The ground-state spin of Mn₁₀ as a pentagonal prism

All 10 sites are Mn³⁺ (s = 2). H = Σ J Sᵢ·Sⱼ over 15 bonds (model values, cm⁻¹):
J = 10 on 1–6, 2–7, 3–8, 4–9, 5–10
J = 6 on 1–2, 1–5, 2–3, 3–4, 4–5, 6–7, 6–10, 7–8, 8–9, 9–10
Without diagonalizing, which total spin from 0 to 20 has the least energy E(S)? M is the total Sᶻ.

Bounds are rounded outwards (lower ones down, upper ones up). Differences and the percentage come from the printed bounds.

Lieb–Mattis fails on the loop 1–2–3–4–5–1, with its 5 antiferromagnetic bonds. A best collinear state turns 2, 4, 5, 6, 8 down and frustrates 4–5, 9–10, for an energy −440 + 2×48 = −344 and |M| = 0.

S(A) sums the spins on the sites A, and a ⊗ b → c gives the sizes of two spins and of their sum. In a coupled state Sᵢ acts as gᵢS(A) (projection theorem), with g = 1 at first. Joining A to B adds the energy K times the product S(A)·S(B), where K = Σ J gᵢgⱼ over the bonds between them:
  Align S(2,8) to 4: g = 1/2.
  Align S(3,9) to 4: g = 1/2.
  Align S(4,10) to 4: g = 1/2.
  Align S(5,6) to 4: g = 1/2.
  S(2,8) with S₇, 4 ⊗ 2 → 2: product (6 − 20 − 6)/2 = −10, K = 10×(1/2) + 6×(1/2) = 8, energy −80; g scales by (20 − 10)/6 = 5/3 and −2/3.
  S(2,7,8) with S(3,9), 2 ⊗ 4 → 2: product (6 − 6 − 20)/2 = −10, K = 2×6×(1/2)×(5/6) + 10×(1/2)×(5/6) = 55/6, energy −275/3; g scales by (6 − 10)/6 = −2/3 and 5/3.
  S₁ with S(5,6), 2 ⊗ 4 → 2: product (6 − 6 − 20)/2 = −10, K = 6×(1/2) + 10×(1/2) = 8, energy −80; g scales by (6 − 10)/6 = −2/3 and 5/3.
  S(2,3,7,8,9) with S(4,10), 2 ⊗ 4 → 2: product (6 − 6 − 20)/2 = −10, K = 2×6×(1/2)×(5/6) + 10×(1/2)×(5/6) = 55/6, energy −275/3; g scales by (6 − 10)/6 = −2/3 and 5/3.
  S(1,5,6) with S(2,3,4,7,8,9,10), 2 ⊗ 2 → 0: product (0 − 6 − 6)/2 = −6, K = 6×(−2/3)×(10/27) + 2×6×(5/6)×(5/6) + 10×(5/6)×(5/6) + 6×(−8/27)×(5/6) = 665/54, energy −665/9.
So min E ≤ −2×80 − 2×275/3 − 665/9 = −3755/9, with S = 0. A matrix-product state certifies E(0) ≤ −467.61. Any sector with a lower bound above that is out.

Split H − 34M into solvable pieces, whose minima add up to a lower bound. M′ is a piece's own M:
  S₁·S₂ − 2M′ is least at 2 ⊗ 2 → 1: −5 − 2×1 = −7; likewise S₁·S₅, S₂·S₃, S₃·S₄, S₄·S₅, S₆·S₇, S₆·S₁₀, S₇·S₈, S₈·S₉ and S₉·S₁₀
  5 S(1,7)·S(2,6) − 15M′ is least at 4 ⊗ 4 → 2: 5×(−17) − 15×2 = −115; likewise S(1,10)·S(5,6), S(2,8)·S(3,7), S(3,9)·S(4,8) and S(4,10)·S(5,9)
Bonds in several pieces get their full J: 5 + 1 = 6 on 1–2; 2×5 = 10 on 1–6 (and bonds equivalent by symmetry). The pieces' fields total 2×15 + 2×2 = 34 on every site. The sum is −10×7 − 5×115 = −645, so at M = S, E(S) ≥ −645 + 34S. That reaches −467.61 at S ≈ 5.22, and excludes S ≥ 6.

A moment bound minimizes ⟨H⟩ requiring only ⟨O†O⟩ ≥ 0 for spin polynomials O of a given degree (at degree 3, scalars and vectors on connected sites), and that S² acts as S(S+1) in the moments used. Optimality adds two facts about a sector's lowest state: ⟨[H, Sᵢ·Sⱼ×Sₖ]⟩ = 0, and ⟨[O, [H, O]]⟩ ≥ 0 for O = Σ c Sᵢ·Sⱼ. Certified bounds on E(S) (costs are for S = 0), with a dash where one wasn't run:
S | multiplets | degree 1 (5 moments, <0.1 s) ≥ | degree 2 (76, <0.1 s) ≥ | + optimality (76, <0.1 s) ≥ | + degree 3 (375, 0.4 s) ≥ | trial ≤
0 | 19,845 | −591.25 | −474.23 | −471.96 | −468.14 | −467.61
1 | 56,925 | −587.08 | −469.92 | −467.59 | −464.00 | −461.11
2 | 86,725 | −578.74 | −461.36 | – | – | –
3 | 106,050 | −566.23 | −448.41 | – | – | –
4 | 113,706 | −549.54 | −431.04 | – | – | –
5 | 110,529 | −528.69 | −409.23 | – | – | –
The spins not listed are already excluded.

Degree 1 removes none; degree 2 removes S = 2 to 5; optimality removes S = 1. E(0) is enclosed to 0.53 cm⁻¹ (0.11% of 467.61). So the ground state has S = 0, as the collinear state suggests. The lowest level of another spin lies between −464 + 467.61 = 3.61 and −461.11 + 468.14 = 7.03 cm⁻¹ higher.

Uncertified, symmetrized ⟨Sᵢ·Sⱼ⟩ at S = 0 in the last relaxation (trial state in brackets), for one bond of each symmetry class: −3.58 (−3.57) on 1–2, −5.07 (−5.06) on 1–6.